Order of two Bloch levels at Γ in a hexagonal lattice with space group P6₃mc

A particle in the infinite continuum has H = −∇² + V, with

V = −0.1 C₁ + 0.1 C₂
C₁ = [sin x − sin y − sin(x − y)] cos z
C₂ = [cos x + cos y + cos(x − y)] sin 2z

The coordinates are the phases bᵢ·r of the cell's reciprocal basis, so ∇² = ∂x² + ∂x∂y + ∂y² + 0.25∂z², with energies in units of ħ²b₁²/2m. Reciprocal vectors G = (h, j, l) have integer entries, and |G|² = h² + hj + j² + 0.25l².

At Bloch vector k = (0, 0, 0), sector A is even under (x, y, z) → (−x + y, y, z) and (−x, −x + y, z + π). Sector B is even under (−x, −x + y, z + π), and odd under (x, x − y, z). Bound their lowest levels, E_A and E_B, and Δ = E_B − E_A.

Bounds and percentage ranges are rounded outwards (lower limits down, upper ones up), and each term in a sum's upper bound is rounded up. Percentages, and bounds on Δ for this V, come from the printed numbers.

Term by term V ≥ −(0.1×3 + 0.1×3) = −0.6, and subdividing the cell proves V ≥ v = −0.356.

Sector A has symmetrized waves of kinetic energy 0, 1, 1, …, of which three are needed.

function | kinetic energy t | mean square
f₁ = 1 | 0 | 1
f₂ = [sin x − sin y − sin(x − y)] cos z | 1.25 | 3/4
f₃ = [cos x + cos y + cos(x − y)] sin 2z | 2 | 3/4

C₁f₁ = f₂
C₂f₁ = f₃
Vf₁ = −0.1 f₂ + 0.1 f₃

So f₁ has energy θ = 0, and squared couplings (after normalization) w₂ = 0.1²×(3/4) = 0.0075 and w₃ = 0.1²×(3/4) = 0.0075. Orthogonal to f₁, H ≥ t + v ≥ 1 − 0.356 = 0.644. By the Schur complement, any E below 0.644 with Σ w/(t + v − E) ≤ θ − E is a lower bound. At E = −0.013 the sum is 0.0075/0.907 + 0.0075/1.657 ≤ 0.0083 + 0.0046 = 0.0129, and θ − E = 0.013, so E_A ≥ −0.013. Temple's inequality, with variance Σw = 0.015 and the second level at least 0.644, gives 0 − 0.015/0.644 ≥ −0.024. V averages 0 in f₂, so f₁ + u f₂ has energy (−0.15 u + 0.9375 u²)/(1 + 0.75 u²), and u = 0.08 gives E_A ≤ −0.005.

Sector B starts at t = 1, 1.25, 1.25, …, of which eight are needed.

function | t | mean square
g₁ = sin y − sin(x − y) | 1 | 1
g₂ = cos y cos z − cos(x − y) cos z | 1.25 | 1/2
g₃ = sin y sin 2z − sin(x − y) sin 2z | 2 | 1/2
g₄ = cos(2x − y) cos z − cos(x + y) cos z | 3.25 | 1/2
g₅ = sin(2x − y) sin 2z − sin(x + y) sin 2z | 4 | 1/2
g₆ = sin(x − 2y) sin 2z | 4 | 1/4
g₇ = cos 2y cos z − cos(2x − 2y) cos z | 4.25 | 1/2
g₈ = sin 2y sin 2z − sin(2x − 2y) sin 2z | 5 | 1/2

C₁g₁ = −(1/2) g₂ + (1/2) g₄ + (1/2) g₇
C₂g₁ = (1/2) g₃ − (1/2) g₅ − g₆ + (1/2) g₈
Vg₁ = 0.05 g₂ + 0.05 g₃ − 0.05 g₄ − 0.05 g₅ − 0.1 g₆ − 0.05 g₇ + 0.05 g₈

Here θ = 1, and w₂ = 0.05²/2 = 0.00125, w₃ = 0.05²/2 = 0.00125, w₄ = 0.05²/2 = 0.00125, w₅ = 0.05²/2 = 0.00125, w₆ = 0.1²/4 = 0.0025, w₇ = 0.05²/2 = 0.00125 and w₈ = 0.05²/2 = 0.00125. E must stay below 1.25 − 0.356 = 0.894. At E = 0.88 the sum is 0.00125/0.014 + 0.00125/0.764 + 0.00125/2.014 + 0.00375/2.764 + 0.00125/3.014 + 0.00125/3.764 ≤ 0.090 + 0.002 + 0.001 + 0.002 + 0.001 + 0.001 = 0.097, and θ − E = 0.12, so E_B ≥ 0.88. Temple fails, as 0.894 ≤ θ. V averages 0 in g₂, so g₁ + u g₂ has energy (1 + 0.05 u + 0.625 u²)/(1 + 0.5 u²), and u = −0.2 gives E_B ≤ 1.00.

So far 0.885 ≤ Δ ≤ 1.013, which already puts A lower. Now let P project on a sector's n functions of least kinetic energy, listed above or not. Ritz's upper bound ignores the rest. Schur's lower bound keeps the couplings to them, but lowers V to −0.356 among them. Aronszajn's lowers W = V + 0.356 ≥ 0 to WP(PWP)⁻¹PW, and also bounds the second level, which Temple's inequality needs.

sector | n | Ritz (upper) | Schur | Aronszajn | Temple | (upper − best lower)/splitting | time
A | 1 | 0.000 | −0.013 | −0.013 | −0.024 | 1.3% | 3 ms
A | 4 | 0.000 | −0.013 | −0.013 | −0.018 | 1.3% | 3 ms
A | 9 | −0.009758 | −0.009781 | −0.009781 | −0.009849 | 0.0023% | 3 ms
A | 22 | −0.0097766 | −0.0097790 | −0.0097790 | −0.0097921 | 0.00024% | 4 ms
B | 1 | 1.00 | 0.88 | 0.88 | no bound | 12% | 2 ms
B | 3 | 0.9951 | 0.9902 | 0.9903 | 0.9562 | 0.48% | 3 ms
B | 7 | 0.9939 | 0.9909 | 0.9909 | 0.9609 | 0.30% | 3 ms
B | 16 | 0.99201 | 0.99122 | 0.99122 | 0.98109 | 0.079% | 5 ms
B | 41 | 0.99130140 | 0.99130054 | 0.99130054 | 0.99127442 | 8.6×10⁻⁵% | 9 ms

Hence 1.00107714 ≤ Δ ≤ 1.00108040, and A is lower. Among all the levels at this k (uncertified), E_A is band 1.

First-order perturbation theory gives Δ = 1. Second order gives 0 − 0.0075/1.25 − 0.0075/2 ≈ −0.009750 for A, which is provably too high, by 0.0026% to 0.0029% of |Δ|. For B it gives 1 − 0.00125/0.25 − 0.00125/1 − 0.00125/2.25 − 0.00375/3 − 0.00125/3.25 − 0.00125/4 ≈ 0.991247, which is provably too low, by 0.0053% to 0.0055% of |Δ|.

With λV in place of V, the two unrounded second-order sums predict Δ ≈ 1 + 0.0009973 λ².

λ | predicted | certified Δ
−1 | 1.00 | [1.00, 1.01]
0.25 | 1.00 | [1.00, 1.01]
0.5 | 1.00 | [1.00, 1.01]
1 | 1.00 | [1.00, 1.01]
2 | 1.00 | [1.00, 1.01]
4 | 1.02 | [1.03, 1.04]